Sharing out the kinetic energy in He₅H₂¹¹⁺ as a piece of the diamond lattice

Nuclei 1–7, of charges 2, 1, 2, 2, 2, 1, 2, are fixed at (0,0,0), (0,2,2), (1,1,1), (2,2,0), (3,3,1), (4,2,2) and (4,4,0), in units of 0.6/√3. An electron in ℝ³, at distances r₁, …, r₇ from them, has H = −½Δ − 2/r₁ − 1/r₂ − 2/r₃ − 2/r₄ − 2/r₅ − 1/r₆ − 2/r₇ in atomic units. How well do fragments of fewer than 7 nuclei bound its ground energy E from below?

Bounds are rounded outwards (lower ones down, upper ones up). Gaps, and the percentages of them closed, come from the printed bounds.

The point group C₂ makes the sites within {1,7}, {2,6} and {3,5} equivalent. The distances are
site | to 1 | to 2 | to 3 | to 4 | to 5 | to 6 | to 7
1 | 0 | 0.980 | 0.6 | 0.980 | 1.51 | 1.70 | 1.96
2 | 0.980 | 0 | 0.6 | 0.980 | 1.15 | 1.39 | 1.70
3 | 0.6 | 0.6 | 0 | 0.6 | 0.980 | 1.15 | 1.51
4 | 0.980 | 0.980 | 0.6 | 0 | 0.6 | 0.980 | 0.980

If H is an average of Hamiltonians with charges on fewer sites, E is at least the average of their ground energies, since H's ground state is a trial state for each of these fragments. If each fragment's weight is shared among its images under C₂, it's enough to match the total charges 4 on {1,7}, 2 on {2,6}, 4 on {3,5} and 2 on {4}. Single atoms do best with charge 12 each and the weights 1/3, 1/6, 1/3 and 1/6, which gives E ≥ −72. For more sites, a search with linear programs picks weights, and charges in steps of 0.5. Beyond pairs it skips some sets of sites, favouring the most spread out. Pairs are certified in spheroidal coordinates, larger fragments by Birman–Schwinger.

With nearest-neighbour pairs:
−½Δ − 8/r₁ − 4/r₃ (sites 0.6 apart) ≥ −38.77, weight 1/2
−½Δ − 8/r₂ − 4/r₃ (sites 0.6 apart) ≥ −38.77, weight 1/4
−½Δ − 4/r₃ − 8/r₄ (sites 0.6 apart) ≥ −38.77, weight 1/4
The charges add up: (1/2)(8) = 4 on {1,7}; (1/4)(8) = 2 on {2,6}; (1/2)(4) + (1/4)(4) + (1/4)(4) = 4 on {3,5}; (1/4)(8) = 2 on {4}. So E ≥ −(1/2)(38.77) − (1/4)(38.77) − (1/4)(38.77) ≥ −38.77.

With all pairs:
−½Δ − 6/r₁ − 6/r₅ (sites 1.51 apart) ≥ −22.02, weight 2/3
−½Δ − 6/r₂ − 6/r₄ (sites 0.980 apart) ≥ −24.60, weight 1/3
The charges add up: (2/3)(6) = 4 on {1,7}; (1/3)(6) = 2 on {2,6}; (2/3)(6) = 4 on {3,5}; (1/3)(6) = 2 on {4}. So E ≥ −(2/3)(22.02) − (1/3)(24.60) ≥ −22.88.

With triples:
−½Δ − 3.5/r₁ − 3.5/r₃ − 4.5/r₅ (sites 0.6, 1.51, 0.980 apart) ≥ −17.32, weight 9/19
−½Δ − 4/r₁ − 3.5/r₄ − 4/r₆ (sites 0.980, 1.70, 0.980 apart) ≥ −15.17, weight 35/304
−½Δ − 4.5/r₁ − 4/r₄ − 4.5/r₆ ≥ −18.06, weight 13/38
−½Δ − 4/r₁ − 3.5/r₄ − 4/r₇ (sites 0.980, 1.96, 0.980 apart) ≥ −14.91, weight 13/304
−½Δ − 4/r₃ − 3/r₄ − 4/r₅ (sites 0.6, 0.980, 0.6 apart) ≥ −19.37, weight 1/38
The charges add up: (9/19)(3.5) + (35/304)(4) + (13/38)(4.5) + (13/304)(8) = 4 on {1,7}; (35/304)(4) + (13/38)(4.5) = 2 on {2,6}; (9/19)(8) + (1/38)(8) = 4 on {3,5}; (35/304)(3.5) + (13/38)(4) + (13/304)(3.5) + (1/38)(3) = 2 on {4}. So E ≥ −(9/19)(17.32) − (35/304)(15.17) − (13/38)(18.06) − (13/304)(14.91) − (1/38)(19.37) ≥ −17.28.

With quadruples:
−½Δ − 3.5/r₁ − 2.5/r₂ − 2.5/r₄ − 3/r₅ (sites 0.980, 0.980, 1.51, 0.980, 1.15, 0.6 apart) ≥ −14.94, weight 4/11
−½Δ − 4/r₁ − 3/r₂ − 3/r₄ − 3.5/r₅ ≥ −18.49, weight 4/11
−½Δ − 2/r₁ − 3/r₃ − 3/r₅ − 2/r₇ (sites 0.6, 1.51, 1.96, 0.980, 1.51, 0.6 apart) ≥ −12.73, weight 2/11
−½Δ − 3/r₁ − 3/r₃ − 3/r₅ − 3/r₇ ≥ −15.27, weight 1/11
The charges add up: (4/11)(3.5) + (4/11)(4) + (2/11)(4) + (1/11)(6) = 4 on {1,7}; (4/11)(2.5) + (4/11)(3) = 2 on {2,6}; (4/11)(3) + (4/11)(3.5) + (2/11)(6) + (1/11)(6) = 4 on {3,5}; (4/11)(2.5) + (4/11)(3) = 2 on {4}. So E ≥ −(4/11)(14.94) − (4/11)(18.49) − (2/11)(12.73) − (1/11)(15.27) ≥ −15.86.

All 7 nuclei together, with 9 Sturmian shells each, give −15.041 ≤ E ≤ −14.996 in 1.7 s. Gaps are measured from −14.996.
fragments | site sets tried | lower | gap/(−E) | previous gap closed | added time
atoms | 4 | −72 | 380% | – | –
nearest-neighbour pairs | 3 | −38.77 | 159% | 58% | 0.5 s
all pairs | 12 | −22.88 | 53% | 67% | 0.7 s
triples | 12 | −17.28 | 15% | 71% | 18 s
quadruples | 10 | −15.86 | 5.8% | 62% | 31 s

By weight, the chosen pairs are 1.33 apart, against 1.07 over all 21 pairs. Searching again without one pair and its equivalents takes −22.88 to −23.43 for {1,5} and −23.36 for {2,4}. The pair bound lets each fragment choose its own state, with these uncertified moments:
state | ⟨−½Δ⟩ | ⟨1/r⟩ at 1,7 | ⟨1/r⟩ at 2,6 | ⟨1/r⟩ at 3,5 | ⟨1/r⟩ at 4
{1,5}, charges 6, 6 | 17.8 | 3.31 | – | 3.31 | –
{2,4}, charges 6, 6 | 16.4 | – | 3.42 | – | 3.42
all 7 | 4.0 | 1.10 | 1.18 | 1.91 | 2.32
On average they pay 17.3 of kinetic energy for 40.2 of attraction, where the real state pays 4.0 for 19.0.

The nuclei repel by at least 67.64, so the −38.77 from nearest-neighbour pairs, unlike the atoms' bound, puts this geometry above −2, the energy of He⁺ and 6 distant bare nuclei.